Magnetization steps of spins 1 on a Möbius ladder with 3 rungs

All 6 sites have spin s = 1. H = Σ J Sᵢ·Sⱼ over 9 bonds:
J = 1 on 1–2, 1–4, 1–6, 2–3, 2–5, 3–4, 3–6, 4–5, 5–6
Bound the lowest energy E(S) of each total spin. With M the total Sᶻ, which M are provably the ground state's in H − hM?

Bounds on E(S) are rounded outwards (lower ones down, upper ones up). Gaps, steps and percentages come from the printed numbers.

The polarized state has E(6) = 9×1 = 9. A magnon Σ uᵢS⁻ᵢ lowers this by ε if εuᵢ = Σⱼ J sⱼ(uᵢ − uⱼ). Here Σⱼ J sⱼ is 3 on every site, which leads to ε(ε − 3)⁴(ε − 6) = 0. The largest ε is 6. With each spin split into 2s spins 1/2, magnons are bosons whose hard cores and SᶻSᶻ repulsion (J > 0) only raise the energy, so E(6 − k) ≥ 9 − 6k, and ε is the saturation field. A mode with this ε has u = 1 on {1,3,5} and −1 on {2,4,6}.

For S = 1, split H − M into solvable pieces, whose minima add up to a lower bound. S(A) sums the spins on the sites A, and a ⊗ b → c gives the sizes of two spins and of their sum. M′ is a piece's own M:
  S(1,3,5)·S(2,4,6) − M′ is least at 3 ⊗ 3 → 0: −12 − 1×0 = −12
The pieces' fields total 1 on every site. The sum is −12, so at M = S, E(S) ≥ −12 + S.

A moment bound minimizes ⟨H⟩ requiring only ⟨O†O⟩ ≥ 0 for spin polynomials O of a given degree (at degree 3, scalars and vectors on connected sites), and that S² acts as S(S+1) in the moments used. From degree 2 it also uses two facts about a sector's lowest state: ⟨[H, Sᵢ·Sⱼ×Sₖ]⟩ = 0, and ⟨[O, [H, O]]⟩ ≥ 0 for O = Σ c Sᵢ·Sⱼ. At S = 1 the sizes are 2 (<0.1 s), 10 (<0.1 s) and 25 (<0.1 s) moments. Certified bounds on E(S), with the pieces retuned for each S:
S | multiplets | magnons ≥ | pieces ≥ | degree 1 ≥ | degree 2 ≥ | degree 3 ≥ | trial ≤
5 | 5 | 3.000 | 3.000 | −3.001 | 2.999 | 2.999 | 3.000
4 | 15 | −3.000 | −2.000 | −8.001 | −2.001 | −2.001 | −1.999
3 | 29 | −9.000 | −6.000 | −12.001 | −6.001 | −6.001 | −5.999
2 | 40 | −15.000 | −9.000 | −15.001 | −9.001 | −9.001 | −8.999
1 | 36 | −21.000 | −11.000 | −17.001 | −11.001 | −11.001 | −10.999
0 | 15 | −27.000 | −12.000 | −18.001 | −12.001 | −12.001 | −11.999

Relative to the spectrum's width, about 9 + 11.999 = 20.999, the worst gaps to the trial energies are 71% for magnons (at S = 0), mere rounding for pieces, 29% for degree 1 (at S = 0), mere rounding for degree 2 and mere rounding for degree 3.

M = S is lowest wherever its trial energy − hS is below the lower bound − hS′ of every other spin S′. That proves these steps below saturation:
  M = 0 between h = 0 and −11 + 11.999 = 0.999
  M = 1 between h = −10.999 + 12 = 1.001 and −9 + 10.999 = 1.999
  M = 2 between h = −8.999 + 11 = 2.001 and −6 + 8.999 = 2.999
  M = 3 between h = −5.999 + 9 = 3.001 and −2 + 5.999 = 3.999
  M = 4 between h = −1.999 + 6 = 4.001 and 3 + 1.999 = 4.999
  M = 5 between h = 3 + 2 = 5 and 9 − 3 = 6
The widest of these, at 5/6 of the full M, spans 17% of the saturation field. The graph is bipartite, so Lieb–Mattis gives S = 0 at h = 0 without any numerics.